Stretching zero-point energy of maleonitrile

Consider the 7 bonds of maleonitrile (SMILES N#C/C=C\C#N), leaving out all other motion: 1 and 2 are C–C (1.428 Å, a = 1.83 Å⁻¹); 3 is C–C (1.351 Å, a = 1.85 Å⁻¹); 4 and 5 are C–N (1.161 Å, a = 2.16 Å⁻¹); 6 and 7 are C–H (1.094 Å, a = 1.91 Å⁻¹). With Δrᵢ a bond's extension and aᵢ its Morse parameter, let xᵢ = aᵢΔrᵢ ∈ ℝ, pᵢ = −i∂/∂xᵢ and yᵢ = 1 − exp(−xᵢ). Wilson's kinetic matrix and B3LYP/def2-SVP force constants, rounded and without couplings under 0.4%, give symmetric matrices g and f. In cm⁻¹, H = p·gp + y·fy, with

p·gp = 9.41(p₁² + p₂²) + 9.62p₃² + 12.2(p₄² + p₅²) + 66.1(p₆² + p₇²) − 5.4(p₁p₃ + p₂p₃) − 11(p₁p₅ + p₂p₄) − 4.3(p₁p₆ + p₂p₇) − 4.8(p₃p₆ + p₃p₇),
y·fy = 45700(y₁² + y₂²) + 67800y₃² + 106000(y₄² + y₅²) + 38600(y₆² + y₇²) − 890y₁y₂ + 7200(y₁y₃ + y₂y₃) + 4600(y₁y₅ + y₂y₄) + 1500(y₁y₆ + y₂y₇) − 2600(y₃y₄ + y₃y₅) + 850(y₃y₆ + y₃y₇).

Bound its lowest eigenvalue E. All claims are about this model, not about experiment.

Bounds, including any figure marked "at least", are rounded outwards (lower ones down, upper ones up); within lower bounds, ε and d·η/2 are rounded up, and the bonds' energies down. The percentages below come from the printed numbers.

Uncoupled, each bond would be a Morse oscillator with energy √(gᵢᵢfᵢᵢ) − gᵢᵢ/4, in all 2·653.420 + 805.206 + 2·1134.140 + 2·1580.804 = 7541.934. Since |2gᵢⱼpᵢpⱼ| ≤ ε(gᵢᵢpᵢ² + gⱼⱼpⱼ²) for ε = |gᵢⱼ|/√(gᵢᵢgⱼⱼ), and likewise for f, paying for the cross terms leaves the shares (0.115, 0.115, 0.24, 0.486, 0.486, 0.817, 0.817) of the gᵢᵢ and (0.873, 0.873, 0.82, 0.95, 0.95, 0.973, 0.973) of the fᵢᵢ. So E ≥ 2·207.51 + 357.69 + 2·771.22 + 2·1410.66 = 5136.47, and with one quantum in bond 1 the next level is at least 5549.87.

Completing a square with any vector field F(x) gives p·gp ≥ div F − F·g⁻¹F. Take F = N(y − η) for a matrix N with diagonal d, so that div F = Σdᵢ(1 − yᵢ), and put η = f⁻¹d/2. What remains is a quadratic form, and

E ≥ tr N − d·η/2 whenever f − Nᵀg⁻¹N ⪰ 0.

For N = diag(273.9, 273.9, 403.3, 775.7, 775.7, 1452.2, 1452.2) that matrix has the pivots 33100, 32900, 44800, 27500, 25400, 3060, 9.33, and E ≥ 5406.9 − 31.21. The choice N = √(gf) makes the matrix vanish. Its trace is half the sum of the harmonic frequencies 895.6, 1077.5, 1657.4, 2367.5, 2373.6, 3194.8, 3201.7, which before their rounding is at least 7384.01. It has d = (594.42, 594.42, 780.36, 1112.01, 1112.01, 1595.40, 1595.40) and η = (0.00556, 0.00556, 0.00511, 0.00519, 0.00519, 0.0205, 0.0205), whose unrounded values give d·η/2 ≤ 43.78.

From above, take the product of exp(−bᵢ(1 − mᵢ)xᵢ + bᵢyᵢ), with b = (69.69, 69.69, 83.95, 93.21, 93.21, 24.17, 24.17) and means ⟨y⟩ = m = (0.00622, 0.00622, 0.00524, 0.00529, 0.00529, 0.0205, 0.0205). Its energy is 3749.42 (kinetic) + 3748.86 (variances) + 44.93 (m·fm). Ritz's method multiplies it by polynomials in y. Each distance below is to the best opposite bound, 7340.23 or 7340.77, relative to the anharmonic correction 43.78.

method | bound | distance | time
N diagonal | ≥ 5375.69 | 4490% | 30 ms
N on bonds that meet (23 entries) | ≥ 7216.8 | 283% | 30 ms
N full (49 entries) | ≥ 7340.23 | 1.2% | 40 ms
degree 0 (1 function) | ≤ 7543.3 | 464% | 50 ms
degree 2 (36 functions) | ≤ 7362.1 | 50% | 60 ms
degree 4 (330 functions) | ≤ 7343.1 | 6.6% | 70 ms
degree 6 (1716 functions) | ≤ 7341.01 | 1.8% | 200 ms
degree 8 (6435 functions) | ≤ 7340.77 | 1.2% | 500 ms

Temple's inequality cannot start, since 5549.87 is 1790 below the trial energy. So 7340.23 ≤ E ≤ 7340.77 for maleonitrile, and the uncoupled value is too high by at least 200.

Forcing some entries of N to zero, and maximizing its trace again, shows what the 5 kinds of pair with the largest |NᵢⱼNⱼᵢ| are worth; the loss is the fall in the lower bound. Couplings are relative to the geometric mean of the diagonal, and the correlation of the y's is the Ritz state's.

pairs | bonds | in g | in f | correlation | loss
(1,5) (2,4) | C–C, C–N | −0.513 | 0.033 | −0.287 | 860
(1,3) (2,3) | C–C, C–C | −0.284 | 0.065 | −0.194 | 230
(3,6) (3,7) | C–C, C–H | −0.095 | 0.008 | −0.050 | 130
(1,6) (2,7) | C–C, C–H | −0.086 | 0.018 | −0.052 | 77
(3,4) (3,5) | C–C, C–N | 0 | −0.015 | −0.001 | 49

For other masses, recalculate the full N, and the Ritz value at degree 8 with b and m adapted to the new g. A deuteron on bond 6 makes g₆₆ = 35.61 and 6918.10 ≤ E ≤ 6918.66.

Gaps and ratios use the printed bounds unless stated. Intermediate decimals and uncertified values are each rounded from full precision. The final lower bound is that of the full N, kept to eight decimals.